The ⁴I terms of g¹¹ with Coulomb repulsion on a sphere: a test of Hund's first rule by pair counting

Eleven electrons occupy the 18 states of one l = 4 shell, without spin–orbit coupling. With n_λ the number of pairs of orbital angular momentum λ,
H = 100 n₀ + 17 n₁ + 20 n₂ − 7 n₃ − n₄ − 17 n₅ − 6 n₆ − 18 n₇ + 20 n₈,
scaled and rounded from Coulomb repulsion on a sphere's surface, less its monopole part. Bound E, the lowest of the 27 ⁴I terms, and compare it with the term that Hund's rules pick.

Bounds are rounded outwards (lower ones down, upper ones up), the certificate's collected terms down, and the distance to Hund's term up. Gaps and percentages come from the printed numbers.

Hund's term ⁸K occurs once and contains the determinant with m = 4, …, −4 up and m = 4, 3 down. That has n₀ = 2/9, n₁ = 11/3, n₂ = 10/9, n₃ = 77/9, n₄ = 2, n₅ = 121/9, n₆ = 26/9, n₇ = 58/3 and n₈ = 34/9, so E(⁸K) ≈ −473.44.

Minimizing ⟨H⟩ over mean n_λ ≥ 0, under conditions that every state obeys, bounds E from below. Of the 55 pairs, spin 3/2 makes Y = n₁ + n₃ + n₅ + n₇ = S(S + 1)/2 + 3·11·9/8 = 39 triplets. L = 6 fixes X = 2 n₁ + 6 n₂ + 12 n₃ + 20 n₄ + 30 n₅ + 42 n₆ + 56 n₇ + 72 n₈ at 42 + 11·9·20 = 2022. So E ≥ −766.0, at n₅ = 417/13, n₆ = 16 and n₇ = 90/13. The squares of the charge and spin multipoles of rank k ≤ 8 can't be negative: G_k = 11 + 2 Σ R_k n_λ ≥ 0 and G′_k = 33 + 2 (Σ_(λ odd) − 3 Σ_(λ even)) R_k n_λ ≥ 0, with the 6j symbol R_k = 9(−1)^λ{4 4 λ; 4 4 k}. The seven holes form pairs too. In a channel of w = 2λ + 1 (singlet) or 3(2λ + 1) (triplet) states, reordering the operators counts h_λ = n_λ + w(1 − 2·11/18) ≥ 0 of them, so n₀ ≥ 2/9, n₁ ≥ 2, n₂ ≥ 10/9, n₃ ≥ 14/3, n₄ ≥ 2, n₅ ≥ 22/3, n₆ ≥ 26/9, n₇ ≥ 10 and n₈ ≥ 34/9. With v particles unpaired (the seniority), the quasi-spin Casimir gives n₀ = (11 − v)(9 − v)/36. The levels divide into 1 with v = 3, 8 with v = 5 and 18 with v = 7, so n₀ ≤ 4/3.

Each step imposes the violated condition that raises the bound most. Only the closest runners-up are named, and bounds come from the unrounded minima.
1. G₂ = 11 + (1540 n₀ + 1309 n₁ + 883 n₂ + 334 n₃ − 230 n₄ − 665 n₅ − 791 n₆ − 392 n₇ + 784 n₈)/770 is −36.7 there. Imposing G₂ ≥ 0 gives E ≥ −551.3, at n₃ ≈ 12.56, n₄ ≈ 14.64, n₇ ≈ 26.44 and n₈ ≈ 1.36. In its place, n₈ ≥ 34/9 would give −663.4, G′₆ (which was −15) would give −697.4 and n₁ ≥ 2 would give −700.1.
2. G₄ = 11 + (2002 n₀ + 1001 n₁ − 299 n₂ − 949 n₃ − 467 n₄ + 581 n₅ + 721 n₆ − 784 n₇ + 196 n₈)/1001 is −28.2 there. Imposing G₄ ≥ 0 gives E ≥ −448.6, at n₁ ≈ 5.77, n₃ ≈ 12.21, n₆ ≈ 15.50, n₇ ≈ 21.02 and n₈ ≈ 0.501. In its place, n₅ ≥ 22/3 would give −498.2, n₈ ≥ 34/9 would give −504.6 and G′₇ (which was −15) would give −515.0.
3. Imposing n₀ ≥ 2/9 gives E ≥ −434.9, at n₀ = 2/9, n₁ ≈ 5.58, n₃ ≈ 12.17, n₆ ≈ 15.38, n₇ ≈ 21.25 and n₈ ≈ 0.400. In its place, n₅ ≥ 22/3 would give −439.9.
4. Imposing n₅ ≥ 22/3 gives E ≥ −426.2, at n₀ = 2/9, n₁ ≈ 1.50, n₃ ≈ 15.63, n₅ = 22/3, n₆ ≈ 11.29, n₇ ≈ 14.54 and n₈ ≈ 4.49. In its place, n₈ ≥ 34/9 would give −427.7.
5. Imposing n₂ ≥ 10/9 gives E ≥ −424.5, at n₀ = 2/9, n₁ ≈ 1.77, n₂ = 10/9, n₃ ≈ 13.92, n₅ = 22/3, n₆ ≈ 10.87, n₇ ≈ 15.98 and n₈ ≈ 3.80. In its place, G′₄ (which was −16) would give −425.4.
6. G′₄ = 33 − (6006 n₀ − 1001 n₁ − 897 n₂ + 949 n₃ − 1401 n₄ − 581 n₅ + 2163 n₆ + 784 n₇ + 588 n₈)/1001 is −12.7 there. Imposing G′₄ ≥ 0 gives E ≥ −423.8, at n₀ = 2/9, n₁ ≈ 3.20, n₂ = 10/9, n₃ ≈ 10.05, n₄ ≈ 3.06, n₅ = 22/3, n₆ ≈ 8.66, n₇ ≈ 18.41 and n₈ ≈ 2.95. In its place, n₄ ≥ 2 would give −424.0.
7. Imposing n₈ ≥ 34/9 gives E ≥ −422.3, at n₀ = 2/9, n₁ ≈ 2.30, n₂ = 10/9, n₃ ≈ 11.14, n₄ ≈ 2.69, n₅ ≈ 8.64, n₆ ≈ 8.20, n₇ ≈ 16.92 and n₈ = 34/9. In its place, G₃ (which was −1.8) would give −423.2.
Now all 25 hold. For a certificate, subtract the conditions with rounded multipliers, collect terms, and give all 55 pairs the lowest coefficient:
H ≥ H − 12.648 G₂ − 3.9578 G₄ − 63.533 h₀ − 2.2176 h₂ − 0.16985 G′₄ − 1.7719 h₈ + 12.915 (Y − 39) − 0.0055556 (X − 2022)
≥ −657.445 + 4.274 n₀ + 4.274 n₁ + 4.274 n₂ + 4.275 n₃ + 4.275 n₄ + 4.275 n₅ + 4.275 n₆ + 4.275 n₇ + 4.274 n₈
≥ −657.445 + 55·4.274 ≥ −422.4. The unrounded certificate, which isn't printed, proves the stronger −422.3.

The best ⁴I vector in 185 determinants, with n_λ ≈ 0.26, 3.32, 1.58, 7.77, 3.54, 11.60, 6.14, 16.32, 4.48, gives E ≤ −381.8. Its excess of 40.6 over −422.4 comes from the certificate's terms (multiplier times value in the unrounded state), led by 3.9578·4.61 for G₄ (45%), 12.648·1.21 for G₂ (38%), 63.533·0.0409 for h₀ (6%), 0.16985·11.8 for G′₄ (5%) and 1.7719·0.697 for h₈ (3%). The linear program (4 ms) leaves a gap of 44% of 91.7, that vector's distance to ⁸K. For O cubic in the fermion operators, O†O + OO† ≥ 0 has no three-body part. These T1 and T2 conditions (0.1 s) raise the bound to −404.3 (gap 25%).
So 69.1 ≤ E − E(⁸K) ≤ 91.7, with the lower bound from the run with T1 and T2, whose own certificate isn't printed. The ⁴I terms obey Hund's first rule, as is proved from step 2 on.

Lower and upper bounds on the lowest term of each of these types, measured from ⁸K:
term | how many | linear program | + T1, T2 | at most
⁴D | 16 | 50.9 | 72.5 | 96.6
⁴F | 25 | 50.9 | 70.8 | 88.6
⁴G | 25 | 50.9 | 69.7 | 95.6
⁴H | 30 | 51.0 | 69.1 | 92.8
⁴I | 27 | 51.1 | 69.1 | 91.7
⁴K | 28 | 51.1 | 69.6 | 91.9
⁴L | 23 | 51.2 | 70.4 | 96.8
⁴M | 22 | 51.5 | 71.3 | 93.5
⁴N | 16 | 52.0 | 72.3 | 92.7